Weighted clusters for the spin-1/2 Heisenberg model in a field on the hyperkagome lattice, h = 1

Spins 1/2 sit on the infinite hyperkagome lattice (corner-sharing triangles in three dimensions). Its 3D cell has six sites (A1 to A6), and A4(0,1,0) is A4 shifted by (0,1,0) cells. Each cell's twelve bonds are equivalent, with J = 1: A1–A2, A1–A3, A1–A4, A1–A5, A2–A4(0,1,0), A2–A5, A2–A6(1,1,0), A3–A4, A3–A5(0,0,1), A3–A6, A4–A6(1,0,0), A5–A6(0,0,−1).
H = Σ J Sᵢ·Sⱼ − h Σ Sᶻᵢ counts each bond once, with h = 1 and ħ = 1. Bound the ground-state energy per site, e.

Bounds are rounded outwards (lower ones down, upper ones up). Gaps and percentages come from the printed numbers.

Let c be the mean of ⟨S·S⟩ over the bonds and m that of ⟨Sᶻ⟩ over the sites. Then e = 2c − m. Let each bond take the field 0.25 |J| from each end. One bond splits by its total Sᶻ, with levels −0.75, 0.25, 0, 0.5. Term by term, e ≥ −2 × 0.75 = −1.5000.

Any state bounds e from above. These repeat a unit along the given cell vectors, perhaps with commuting or disjoint gates on top, so that interval arithmetic can evaluate them on the infinite lattice.
optimized unit | repeated by | e ≤
six unentangled spins | (1,0,0) (0,1,0) (0,0,1) | −0.3333
six spins with 12 commuting gates exp(−iθSᶻSᶻ), one a bond, in local axes | (1,0,0) (0,1,0) (0,0,1) | −0.4824
one 12-site cluster | (1,1,0) (1,0,1) (0,1,1) | −0.4634
one 13-site and one 11-site cluster joined by two 4-site and three 3-site gates | (1,2,1) (1,1,−1) (1,0,1) | −0.5023

For Anderson's cluster bound, spread one cell's total couplings, 12 for c and −6 for m, over the matching terms in a cluster, to make an operator W. Averaged over its symmetry copies, ⟨W⟩ = 6e in the ground state, so e ≥ λ/6 for its lowest eigenvalue λ. The weights can be tuned, and other terms added with weights that cancel over equivalent places, since neither changes that average. These are six of 46 clusters tried with tuned weights, each the best trade-off of bound and simplicity in its size range, except V, picked as a weaker contrast:
I, A1 with its four neighbours: A1, A2, A3, A4, A5
II, a triangle with four of its six neighbours: A1, A2, A5, A3, A3(0,0,−1), A4, A6(0,0,−1)
III, a triangle with its six neighbours: A1, A2, A5, A3, A4, A3(0,0,−1), A4(0,1,0), A6(0,0,−1), A6(1,1,0)
IV, A1 with its four neighbours and six further sites: A1, A2, A5, A3, A4, A6(0,0,−1), A3(0,0,−1), A6, A5(0,0,1), A6(1,0,0), A2(0,−1,0)
V, a decagon with two of its ten neighbours: A1, A2, A4(0,1,0), A3(0,1,0), A6(0,1,0), A2(−1,0,0), A1(−1,0,0), A4(−1,0,0), A6, A3, A4, A4(−1,1,0)
VI, A1 with its four neighbours and eight further sites: A1, A2, A3, A4, A5, A6, A6(1,0,0), A6(0,0,−1), A6(1,1,0), A2(0,−1,0), A3(0,0,−1), A4(0,1,0), A5(0,0,1)

The table has certified lower bounds on e, with the number of free weights in brackets. The gap is from a row's best bound to the best trial state's energy, relative to that energy's magnitude, 0.5023.
cluster | sites | bonds | equal weights | tuned weights | added pair terms | added three-site terms | gap | seconds
I | 5 | 6 | −0.6334 | −0.5756 (2) | −0.5744 (4) | −0.5738 (5) | 14% | 0.2
II | 7 | 9 | −0.6331 | −0.5607 (7) | −0.5550 (19) | −0.5489 (46) | 9.3% | 0.5
III | 9 | 12 | −0.6058 | −0.5542 (3) | −0.5477 (7) | −0.5398 (16) | 7.5% | 1
IV | 11 | 15 | −0.6113 | −0.5475 (24) | −0.5427 (110) | not run | 8.0% | 10
V | 12 | 14 | −0.7703 | −0.6429 (6) | −0.6366 (18) | −0.5998 (45) | 19% | 12
VI | 13 | 18 | −0.6046 | −0.5438 (7) | −0.5395 (31) | not run | 7.4% | 6
On VI, tuned weights close 59% of the gap from −0.6046 and added pair terms 4.2%. The 9 sites of III beat the 12 of V by 0.06.

Number the sites of VI from 1 to 13. Each row's terms share its weight evenly.
for | terms | equal weight | mean in a ground state of that W | tuned weight
c | 1–2, 1–3, 1–4, 1–5 | 8/3 | −0.227 | 5.245
c | 2–5, 3–4 | 4/3 | −0.034 | 2.426
c | 2–9, 3–6, 4–7, 5–8 | 8/3 | −0.467 | 1.736
c | 2–12, 3–13, 4–10, 5–11 | 8/3 | −0.467 | 1.736
c | 6–13, 7–10, 8–11, 9–12 | 8/3 | 0.250 | 0.857
m | 1 | −6/13 | 0.395 | −1.484
m | 2, 3, 4, 5 | −24/13 | −0.202 | −3.751
m | 6, 7, 8, 9 | −24/13 | 0.364 | −0.382
m | 10, 11, 12, 13 | −24/13 | 0.364 | −0.383
Equal weights let c be −0.467 on 2–9 but 0.250 on the equivalent 6–13. Tuning gives these two terms the weights 0.43 and 0.21, and both means become −0.190 in a mixture of the tuned W's lowest states. For total Sᶻ = 1/2, 3/2, 5/2, 7/2, 9/2, W's lowest levels are −3.2622, −3.2620, −3.2627, −3.0747, −2.8730, and no other sector goes below the least of them. With these rounded weights, interval Cholesky factorization proves W ≥ −3.2628, so e ≥ −0.5438.

That optimum still tells apart operators that the lattice makes equivalent. Added terms equalize the set below, the best of up to four tried, using four of the 24 further free weights.
added terms | mean beforehand | weight
SˣSˣ + SʸSʸ on 1–2, 1–3, 1–4, 1–5 | −0.128 | −2.902
SˣSˣ + SʸSʸ on 2–5, 3–4 | −0.152 | −1.831
SˣSˣ + SʸSʸ on 2–9, 3–6, 4–7, 5–8 | −0.134 | 1.759
SˣSˣ + SʸSʸ on 2–12, 3–13, 4–10, 5–11 | −0.134 | 1.757
SˣSˣ + SʸSʸ on 6–13, 7–10, 8–11, 9–12 | −0.116 | 1.217
The nine earlier weights are now 7.146, 3.476, 0.614, 0.614, 0.15, −1.655, −3.756, −0.295, −0.294. With this rounding, W ≥ −3.2401, so e ≥ −0.5401, a gain of 0.0037. The table's −0.5395 comes from a separate certificate, with all 31 free weights tuned to seven decimals.

The best lower bound is the table's entry for VI with added pair terms, whose certificate isn't printed. So −0.5395 ≤ e ≤ −0.5023, which is 0.1690 to 0.2062 below the unentangled state's −0.3333. Diagonalizing 12 sites with periods (1,1,0) (1,0,1) (0,1,1) gives an uncertified −0.5307.
uncertified mean | optimum of cluster VI | best trial state | difference × coefficient in e
c | −0.1963 | −0.1678 | 0.0570
m | 0.1469 | 0.1667 | −0.0198
The last column adds up to 0.0372, which is cluster VI's gap.

Retuning cluster IV, without added terms, at other values of h gives these bounds, beside its uncertified means:
h | e ≥ | c | m
0.25 | −0.4731 | −0.23 | 0.03
0.5 | −0.4871 | −0.22 | 0.08
0.75 | −0.5111 | −0.21 | 0.12
1.25 | −0.5897 | −0.19 | 0.17
1.5 | −0.6337 | −0.18 | 0.18
2 | −0.7296 | −0.15 | 0.22
Used as a trial state at another h, the original ground state has energy e + (−m)(h − 1), which can't be below that row's bound. Since e ≤ −0.5023, h = 2 gives m ≤ (−0.7296 + 0.5023)/(−1) ≤ 0.228 and h = 0.25 gives m ≥ (−0.4731 + 0.5023)/0.75 ≥ 0.038.